Lehmann's bounds on two ¹A′ levels of CHeH⁷⁺ (isosceles triangle with apex angle 90°, R = 0.8 bohr)

Two electrons move in the continuum around fixed nuclei: C and He are each a distance R from H, at an angle of 90°, where R = 0.8. In atomic units Ĥ = h₁ + h₂ + 1/r₁₂, with h = −∇²/2 − 6/r_C − 1/r_H − 2/r_He. Energies omit the nuclear repulsion, 2/0.8 + 6/0.8 + 12/1.131 ≈ 20.61. The point group is Cs, with C at (0.32, 0, 0), H at (−0.35, −0.44, 0) and He at (−0.79, 0.22, 0). In the sector ¹A′ (totally symmetric), the levels are E₀ ≤ E₁ ≤ …, with each multiplet counted once. Enclose the lowest few together.

Energy bounds are rounded outwards (lower ones and ρ down, upper ones up), and certified gaps are rounded up. The height above E₀ and its percentage come from the printed bounds.

The states of h below −1.91 are counted by the eigenvalues above 1 of its Birman–Schwinger kernel. Expanding that in 1950 Sturmians, with a bound on the rest, shows that eigenvalue number 31 is at most 0.97, so there are only 30: 20×a′ + 10×a″. Gaussian orbitals |i⟩ approximate those, and 11×a′ + 4×a″ more allow for correlation. Bounds on their residuals prove h ≥ Σ eᵢ|i⟩⟨i| − 1.91(1 − P), where P projects on all 45. These are the main ones used below, with their radius about the centre of charge, their mean inverse distance from each kind of centre (which shows where they sit) and their e:

orbital | √⟨r²⟩ | ⟨1/r_C⟩ | ⟨1/r_H⟩ | ⟨1/r_He⟩ | e
1a′ | 0.424 | 6.01 | 1.27 | 0.89 | −21.085
2a′ | 0.761 | 1.43 | 1.82 | 1.90 | −9.237
3a′ | 0.848 | 1.53 | 1.40 | 1.02 | −7.458
4a′ | 1.1 | 1.60 | 0.82 | 0.64 | −6.522
5a′ | 1.1 | 1.25 | 1.09 | 1.74 | −5.587
6a′ | 1.3 | 0.99 | 1.17 | 0.97 | −4.610
7a′ | 1.6 | 0.79 | 0.83 | 0.83 | −4.149

Without repulsion a configuration has its bare energy, the sum of its e. A state with an electron outside P is only known to lie above −21.085 − 1.91 = −22.995, a ceiling on every bound from these orbitals. Bazley's projection restores part of the repulsion: by Cauchy–Schwarz, 1/r₁₂ is at least the operator that is (Q r₁₂ Q)⁻¹ on a set Q of configurations and 0 elsewhere, so that replacement lowers every level.

Alone in Q, a configuration is lifted by 1/⟨r₁₂⟩, which is less than its true ⟨1/r₁₂⟩, while the others stay at their bare energies. The lowest few are:

sector | configuration | bare | ⟨r₁₂⟩ | bare + 1/⟨r₁₂⟩ | ⟨1/r₁₂⟩
¹A′ | (1a′)² | −21.085 − 21.085 = −42.170 | 0.3646 | −39.43 | 3.75
¹A′ | 1a′ 2a′ | −21.085 − 9.237 = −30.322 | 0.9191 | −29.23 | 1.43
¹A′ | 1a′ 3a′ | −21.085 − 7.458 = −28.543 | 0.8225 | −27.33 | 1.59
¹A′ | 1a′ 4a′ | −21.085 − 6.522 = −27.607 | 0.9019 | −26.50 | 1.55
¹A′ | 1a′ 5a′ | −21.085 − 5.587 = −26.672 | 1.148 | −25.80 | 1.25
¹A′ | 1a′ 6a′ | −21.085 − 4.610 = −25.695 | 1.291 | −24.92 | 0.998
¹A′ | 1a′ 7a′ | −21.085 − 4.149 = −25.234 | 1.629 | −24.62 | 0.774

That projection supplies a ρ ≤ Eₙ. Take the lowest n Ritz functions ψ of K correlated Gaussians, with upper bounds λ and residuals r = (Ĥ − λ)ψ. If their matrix of (Ĥ − x)(Ĥ − ρ) has k negative eigenvalues, then at least k levels lie between x and ρ, so Eₙ₋ₖ > x. That is Lehmann's bound. Even with half its kinetic energy, h is certified to stay above −42. So with T the electrons' kinetic energy and any s > 0, Ĥ + c ≥ (T + s)/2 for c = 84 + s/2. Dividing the product by Ĥ + c gives a weighted bound, in which (ρ + c)μ takes the place of ‖r‖² when x is near λ, for a certified μ ≥ 2⟨r|(T + s)⁻¹|r⟩. For comparison, "one by one" estimates the gap from applying that to single functions from the top down, each taking as its ρ the better of the result for the level above and Bazley's bound on it.

¹A′ has 31·32/2 (a′⊗a′) + 14·15/2 (a″⊗a″) = 601 configurations. With Q made from the lowest orbitals:

orbitals | size of Q | E₀ ≥ | E₁ ≥ | E₂ ≥
1 | 1 | −39.428 | −30.322 | −28.543
2 | 3 | −39.391 | −29.211 | −28.543
3 | 6 | −39.387 | −29.207 | −27.607
4 | 7 | −39.383 | −29.206 | −27.607
6 | 16 | −39.314 | −29.151 | −27.315
9 | 31 | −39.303 | −29.130 | −27.294
13 | 55 | −39.300 | −29.129 | −27.253
30 | 265 | −39.271 | −29.112 | −27.234
37 | 403 | −39.204 | −29.080 | −27.185
45 | 601 | −38.860 | −29.019 | −27.115

Take n = 2, ρ = −27.115, s = 20 and c = 94. In brackets is each Ritz value's gap to its weighted lower bound, with both rounded outwards:

K | λ₀ | λ₁ | seconds
8 | −38.312 (6.147) | −28.599 (11.720) | 0.2
16 | −38.443 (0.579) | −28.846 (3.784) | 0.3
32 | −38.478 (0.071) | −28.902 (1.166) | 0.7
64 | −38.482 (0.012) | −28.918 (0.145) | 1.7
128 | −38.48307 (0.00094) | −28.919 (0.017) | 5.7
256 | −38.48312 (0.00018) | −28.9198 (0.0022) | 23

At K = 256, the certified gaps compare with the estimates from the matrix's diagonal alone:

level | ‖r‖²/(ρ − λ) | unweighted gap | μ(ρ + c)/(ρ − λ) | weighted gap | one by one
E₀ | 7.57/11.36812 ≈ 0.67 | 0.67 | 2.86×10⁻⁵·66.885/11.36812 ≈ 0.00017 | 0.00018 | 0.00019
E₁ | 7.72/1.8048 ≈ 4.3 | 4.3 | 5.64×10⁻⁵·66.885/1.8048 ≈ 0.0021 | 0.0022 | 0.0021

level | leading configurations (uncertified) | best enclosure | height above E₀
E₀ | (1a′)² 99% | [−38.48330, −38.48312] | —
E₁ | 1a′ 2a′ 97% | [−28.9220, −28.9198] | [9.56112, 9.56350] (±0.012%)